Bose–Hubbard model on the triangular lattice at fixed chemical potential: moment bootstrap

Each site of the infinite triangular lattice holds any number of bosons, n = b†b. A site has 6 neighbours.
H = −Σ_⟨ij⟩ (b_i†b_j + h.c.) + 3 Σ n_i(n_i − 1).
Bound e, the lowest energy per site over all particle numbers.

Bounds and proved ranges are rounded outwards (lower ends down, upper ends up). Gaps come from the rounded bounds.

For a first lower bound, dropping (b_i − b_j)†(b_i − b_j) ≥ 0 from every bond leaves 3n(n − 1) − 6n on each site. For n = 0, 1, 2, … this convex function starts 0, −6, −6, 0, so e ≥ −6.

Trial states give the upper bounds −3.913 from a mean-field product with ⟨n⟩ = 1.24 and |⟨b⟩| = 1.06; −3.942 from a product of clusters of 4 sites.

The bootstrap works with the moments of a large periodic lattice's ground state, which stays a ground state when averaged over the space group, complex conjugation and the global phase. Let 1 be a neighbour of site 0, and average over the choices. Then
e = 3⟨b†²b²⟩ − 6⟨b₀†b₁⟩.
Minimizing this under constraints that the ground state obeys gives a lower bound. For any operators O, the matrix ⟨O†O′⟩ is positive (positivity), and ⟨[H, O]⟩ = 0 (stationarity). As no O can lower the energy, the matrix G(O, O′) = ½⟨O†[H, O′] + O′†[H, O]⟩ is positive too (stability). For example,
G(b, b) = −6⟨b†²b²⟩ + 6⟨b₀†b₁⟩
G(b†, b†) = 12⟨n⟩ + 6⟨b†²b²⟩ − 6⟨b₀†b₁⟩
G(n, n) = 6⟨b₀†b₁⟩
G(b², b²) = −6⟨b†²b²⟩ − 12⟨b†³b³⟩ + 12⟨b₀†²b₀b₁⟩
G(b†b², b†b²) = −6⟨b†²b²⟩ − 18⟨b†³b³⟩ − 6⟨b†⁴b⁴⟩ + 12⟨b₀†²b₀b₁⟩ + 6⟨b₀†³b₀²b₁⟩
G(b†², b†²) = 12 + 96⟨n⟩ + 78⟨b†²b²⟩ + 12⟨b†³b³⟩ − 24⟨b₀†b₁⟩ − 12⟨b₀†²b₀b₁⟩
G(b, b†b²) = −6⟨b†²b²⟩ − 6⟨b†³b³⟩ + 6⟨b₀†²b₀b₁⟩

The first rung is positivity for the operators 1, b₀², b₀³, and b, b† and n on site 0 and its 6 neighbours. Later rungs add stationarity and stability, which grow with the moments in use, and these groups of operators with their adjoints (not counting any that the first rung has):
hops (12 operators): b_i†b_j, n_j on bonds at site 0
far (24 operators): b within two steps
cubics (62 operators): b_i, n_i b_i, n_i b_j, b_i†b_j² on the hops' bonds
pairs (25 operators): b_i², b_i b_j there
quartics (37 operators): b_i†²b_i², b_i†²b_i b_j, n_i n_j there
integers: ⟨O†(n₀ − m)(n₀ − m − 1)O′⟩ is positive, for m = 0…3 and O of degree 2 or less
Each dual certificate is checked in interval arithmetic. Its residual is controlled by a priori bounds ⟨b†ᵏbᵏ⟩ ≤ 2.0, 2.0, 2.9, 4.4, … for k = 1, 2, …, which follow from G(bᵏ, bᵏ) ≥ 0.

Each row keeps the earlier constraints. Where there was a choice, the first column shows the gap that each candidate would leave, and the best was taken. Gaps to −3.942 are relative to the size of the best trial state's hopping energy, which is 6.81.
gap if added | added | moments | largest matrix | e ≥ | gap | seconds (other candidates excluded)
– | first rung | 9 | 8 | −6.751 | 41% | 0.04
– | stationarity and stability | 14 | 8 | −6.751 | 41% | 0.03
hops 7.6%, far 41%, cubics 8.8%, pairs 41%, quartics 31%, integers 30% | hops | 61 | 20 | −4.459 | 7.6% | 0.08
far 7.6%, cubics 4.7%, pairs 5.5%, quartics 4.2%, integers 7.6% | quartics | 168 | 57 | −4.230 | 4.2% | 0.2
far 4.2%, cubics 3.8%, pairs 4.2%, integers 4.1% | cubics | 406 | 57 | −4.202 | 3.8% | 1
far 2.9%, pairs 3.8%, integers 3.8% | far | 527 | 57 | −4.140 | 2.9% | 2
pairs 2.9%, integers 2.9% | pairs | 527 | 57 | −4.139 | 2.9% | 2
– | integers | 527 | 57 | −4.138 | 2.9% | 2
The last rung has 51 stationarity equations. Its gap is 5.7% without stability, 4.7%* without quartics, 4.1% without cubics, 4.0% without hops, 3.8% without far and still 2.9% without any one of stationarity, pairs or integers. An asterisk means that the solver stalled short of the optimum, and the entry is the best that was certified with those constraints or some of them.

Some optimal moments of the first and last rungs follow. They are uncertified, and quantities at an optimum use their unrounded values. Extremizing a moment on the last rung, with the energy held below the best trial state's, proves a range for it. A dash marks a first-rung moment that isn't in e.
moment | first rung | last rung | proved range
⟨n⟩ | 1.50 | 1.26 | 1.16 to 1.33
⟨b†²b²⟩ | 0.75 | 0.94 | 0.78 to 1.07
⟨b₀†b₁⟩ | 1.50 | 1.16 | 1.05 to 1.22
⟨n₀n₁⟩ | – | 1.49 | 1.29 to 1.67
⟨b†³b³⟩ | – | 0.41 | 0.28 to 0.51
At the last optimum, G(b, b†b²)² ≤ G(b, b) G(b†b², b†b²) reads 1.39² ≤ 1.32 × 3.55. The density is strictly between 1 and 2, which excludes a Mott insulator of integer filling. In all, −4.138 ≤ e ≤ −3.942. Fitted to the last rung's moments, the operator A ≈ b₀ + 0.44n₀b₀ − 0.22 Σ_j b_j + 0.015n₀ Σ_j b_j − 0.031 Σ_j n_j b_j has ⟨A†A⟩ = 0.00079 before rounding, against 1.3 for its first term alone, so its square is a nearly tight constraint.

With stationarity, stability, hops, quartics and cubics added, at other chemical potentials:
coefficient of Σ n | e ≥ | trial state's e | ⟨n⟩
3 | −1.23 | −1.05 | 0.52 to 0.80
3/2 | −2.51 | −2.28 | 0.82 to 1.08
−3/2 | −6.30 | −6.00 | 1.37 to 1.62
−3 | −8.80 | −8.46 | 1.64 to 1.88